The magnetization curve of the spin-(1, ½, ½) Heisenberg twisted AB₂ chain

Each cell n ∈ ℤ has spins aₙ, bₙ and cₙ of lengths 1, ½ and ½ (ħ = 1), and

H = H₀ − h Sᶻ_total, with H₀ = Σₙ [aₙ·bₙ + cₙ·aₙ₊₁ + 1.5 (aₙ·cₙ + bₙ·aₙ₊₁)].

Bound M, the ground state's Sᶻ per cell, for h ≥ 0.

Bounds on energies, M and h are rounded outwards (lower ones down, upper ones up). Widths come from the printed bounds.

Let e(h) be the ground-state energy per cell. At h = 1.2, the translates of

K = 0.5 a₁·b₁ + 0.5 a₂·b₂ + c₁·a₂ + 0.75 a₁·c₁ + 0.75 a₂·c₂ + 1.5 b₁·a₂ − 0.25 aᶻ₁ − 0.95 aᶻ₂ − bᶻ₁ − 0.2 bᶻ₂ − 0.75 cᶻ₁ − 0.45 cᶻ₂

add up to H. The lowest sectors of K begin at −3.419 for total Sᶻ = −1 (30 states), −3.871 for 0 (36), −3.8995 for 1 (30) and −3.562 for 2 (17). So e(1.2) ≥ −3.900.

Below, L ≤ e comes in the same way from clusters of up to eight spins, with the best added operator that cancels between translates. These are separate certificates, which are not printed, and L(1.2) = −3.737 improves on the bound from K. A matrix-product state with ⟨H₀⟩ ≤ ε and magnetization m (both rounded safely) gives e ≤ U = ε − hm, rounded up. Reversing all spins shows that M ≥ 0 for h > 0. A ground state at h is a trial state at h′, so (h′ − h)M ≤ U(h) − L(h′), and the best h′ on each side gives the last column. A cluster certificate proves M = 2 for h > 5.001.

h | ε | m | U | L | proved M
0 | −3.5722 | 0 | −3.5722 | −3.645 | within ±0.11
0.4 | −3.5722 | 0 | −3.5722 | −3.646 | 0 to 0.21
0.8 | −3.4886 | 0.1211 | −3.5854 | −3.657 | 0 to 0.37
1.2 | −3.3381 | 0.2724 | −3.6649 | −3.737 | 0.02 to 0.51
1.6 | −3.1393 | 0.4144 | −3.8023 | −3.877 | 0.18 to 0.65
2 | −2.8786 | 0.5592 | −3.997 | −4.071 | 0.32 to 0.80
2.4 | −2.5464 | 0.7101 | −4.2506 | −4.322 | 0.46 to 0.95
2.8 | −2.1334 | 0.8688 | −4.566 | −4.634 | 0.61 to 1.11
3.2 | −1.6491 | 1.0304 | −4.9463 | −5.01 | 0.78 to 1.27
3.6 | −1.0755 | 1.1992 | −5.3926 | −5.452 | 0.95 to 1.42
4 | −0.4499 | 1.3638 | −5.9051 | −5.962 | 1.13 to 1.56
4.4 | 0.2515 | 1.5307 | −6.4835 | −6.526 | 1.30 to 1.73
4.8 | 1.2073 | 1.7379 | −7.1346 | −7.173 | 1.52 to 1.92
5.2 | 2.5 | 2 | −7.9 | −7.9 | 2

The trial states stay at m ≈ 0 from h = 0 to 0.4, but with U − L up to 0.0738 there, M is held only loosely. The trial state at h = 0 has, averaged over n, ⟨aₙ·bₙ⟩ = −0.549, ⟨cₙ·aₙ₊₁⟩ = −0.549, ⟨aₙ·cₙ⟩ = −0.825 and ⟨bₙ·aₙ₊₁⟩ = −0.825.

At h = 0.4, the rows 0 and 1.2 give (−3.645 + 3.5722)/0.4 ≤ M ≤ (−3.5722 + 3.737)/0.8. That interval depends on the cluster (a run of sites in the order a₁, b₁, c₁, a₂, …) as follows. The row a₁…c₂ beats the −3.900 of K on the same cluster, because K has only simple weights and no other added operator.

best of up to three clusters of each length, by the sum of both L | L(0) | L(1.2) | M(0.4) | width, as a part of saturation | time
a₁…a₂ | −3.806 | −4.183 | 0 to 0.77 | 39% | 0.1 s
a₁…b₂ | −3.806 | −4.101 | 0 to 0.67 | 34% | 0.2 s
a₁…c₂ | −3.793 | −3.838 | 0 to 0.34 | 17% | 0.2 s
a₁…a₃ | −3.648 | −3.771 | 0 to 0.25 | 13% | 1 s
first table (up to 8 spins) | −3.645 | −3.737 | 0 to 0.21 | 11% | 4 s

The rounded table can't prove an exactly flat plateau, but it limits how wide one can be. A state of magnetization M has ⟨H₀⟩ ≥ L + hM for every row of the first table. To be a ground state it must lie at or below every trial energy, which is possible only between the fields listed here for chosen values of M.

M | ⟨H₀⟩ ≥ | lowest h | highest h
0 | −3.645 | 0 | (−3.3381 + 3.645)/0.2724 ≤ 1.13
1 | −1.81 | (−1.81 + 2.5464)/(1 − 0.7101) ≥ 2.54 | (−1.0755 + 1.81)/(1.1992 − 1) ≤ 3.69